The one-dimensional soft-Coulomb model of H–He–H

Four electrons on a continuous line repel by w(r) = 1/√(r² + 1), in atomic units. Fixed nuclei of charges 1, 2 and 1 at x = −2.5, −0.5 and 2.5 attract each with v(x) = −1/√((x + 2.5)² + 1) − 2/√((x + 0.5)² + 1) − 1/√((x − 2.5)² + 1). E is the lowest singlet, and E′ the second singlet. Nuclear repulsion is not included.

Bounds, including those on v and orbital energies, are rounded outwards (lower ones down, upper ones up). Gaps come from the printed numbers.

Cutting the line at ±24 with Neumann conditions can only lower E, and v ≥ −0.170 outside. With one, two, three or four electrons out there, their repulsion dropped and the rest bounded as below, the energy is at least −4.839 − 0.170 = −5.009, −3.941 − 2 × 0.170 = −4.281, −2.317 − 3 × 0.170 = −2.827 or −4 × 0.170 = −0.680. So a lower bound for |x| < 24 holds on the whole line, up to −5.009.

At the nuclei, v(−2.5) = −1 − 2/√5 − 1/√26 = −2.091, v(−0.5) = −1/√5 − 2 − 1/√10 = −2.763 and v(2.5) = −1/√26 − 2/√10 − 1 = −1.829. Inside the cuts, orbitals 1 to 5 have energies of at least −2.317, −1.738, −1.434, −1.050, −0.768. Dropping w gives E ≥ −2 × 2.317 − 2 × 1.738 = −8.110.

A preliminary trial state gives E ≤ −5.26. Bazley's inequality w ≥ P[P(w + c)⁻¹P]⁻¹P − c holds for any projection P and shift c > 0. If P keeps the orbital products with energy under the cutoff −5.26 + 6c, all others stay at or above −5.26, and a finite matrix gives the bound. Projected singly, the pairs in the orbitals (1,1,2,2), even or odd under exchange, would trade means for harmonic means:
pair | number | ⟨w⟩ | 1/⟨1/(w + 0.05)⟩ − 0.05
(1,1) even | 1 | 0.733 | 0.663
(1,2) odd | 3 | 0.541 − 0.097 ≈ 0.444 | 0.395
(1,2) even | 1 | 0.541 + 0.097 ≈ 0.638 | 0.546
(2,2) even | 1 | 0.526 | 0.399
First order is about −8.110 + 0.733 + 3 × 0.444 + 0.638 + 0.526 ≈ −4.881. The cutoff −4.96 keeps 338 singlets and gives −5.288. The best trial state's main configurations in the first eight orbitals have these uncertified weights.
orbitals | energy | in that matrix's lowest state | in the best trial state
(1,1,2,2) | −2 × 2.317 − 2 × 1.738 = −8.110 | 0.4943 | 0.4902
(1,1,2,4) | −2 × 2.317 − 1.738 − 1.050 = −7.422 | 0.2344 | 0.2340
(1,1,2,3) | −2 × 2.317 − 1.738 − 1.434 = −7.806 | 0.0934 | 0.0933
(1,1,3,3) | −2 × 2.317 − 2 × 1.434 = −7.502 | 0.0646 | 0.0633
(1,2,2,3) | −2.317 − 2 × 1.738 − 1.434 = −7.227 | 0.0455 | 0.0478
(1,1,3,5) | −2 × 2.317 − 1.434 − 0.768 = −6.836 | 0.0136 | 0.0137
(1,1,4,4) | −2 × 2.317 − 2 × 1.050 = −6.734 | 0.0119 | 0.0120
all others | – | 0.0423 | 0.0457

Rayleigh–Ritz with walls at ±24 gives upper bounds, and gaps are relative to w's effect, 2.83.
c | cutoff | Neumann states | lower | upper | gap | time
0.05 | −4.96 | 338 | −5.288 | −5.274 | 0.49% | 0.49 s
0.2 | −4.06 | 1176 | −5.2808 | −5.2756 | 0.18% | 2.2 s
So −5.2808 ≤ E ≤ −5.2756. Removing electrons in turn (the least spin is lowest, by Lieb–Mattis) leaves [H–He–H]⁺ in [−4.8375, −4.8355], costing 0.4381 to 0.4453, then [H–He–H]²⁺ in [−3.94085, −3.94076], costing 0.89465 to 0.89674, then [H–He–H]³⁺ in [−2.31606, −2.31605], costing 1.62470 to 1.62480.

The same method encloses the other state.
state | bound without w (inside the cuts) | main orbitals and weight | lower | upper | minus E
second singlet | −7.806 | (1,1,2,3), 24% | −5.0334 | −5.0263 | [0.2422, 0.2545]

Moving the three nuclei gives:
spacings | nuclear repulsion | that plus E | E′ − E
1, 2 | 2w(1) + 2w(2) + w(3) = 2.6249 | [−3.3489, −3.3397] | [0.2446, 0.2918]
1.5, 2.5 | 2w(1.5) + 2w(2.5) + w(4) = 2.0947 | [−3.5170, −3.5092] | [0.2549, 0.2797]
2, 3 | 2w(2) + 2w(3) + w(5) = 1.722999 | [−3.5579, −3.5526] | [0.2422, 0.2545]
2.5, 3.5 | 2w(2.5) + 2w(3.5) + w(6) = 1.4566 | [−3.5620, −3.5525] | [0.2291, 0.2526]
3.5, 4.5 | 2w(3.5) + 2w(4.5) + w(8) = 1.1073 | [−3.5673, −3.5575] | [0.2918, 0.3167]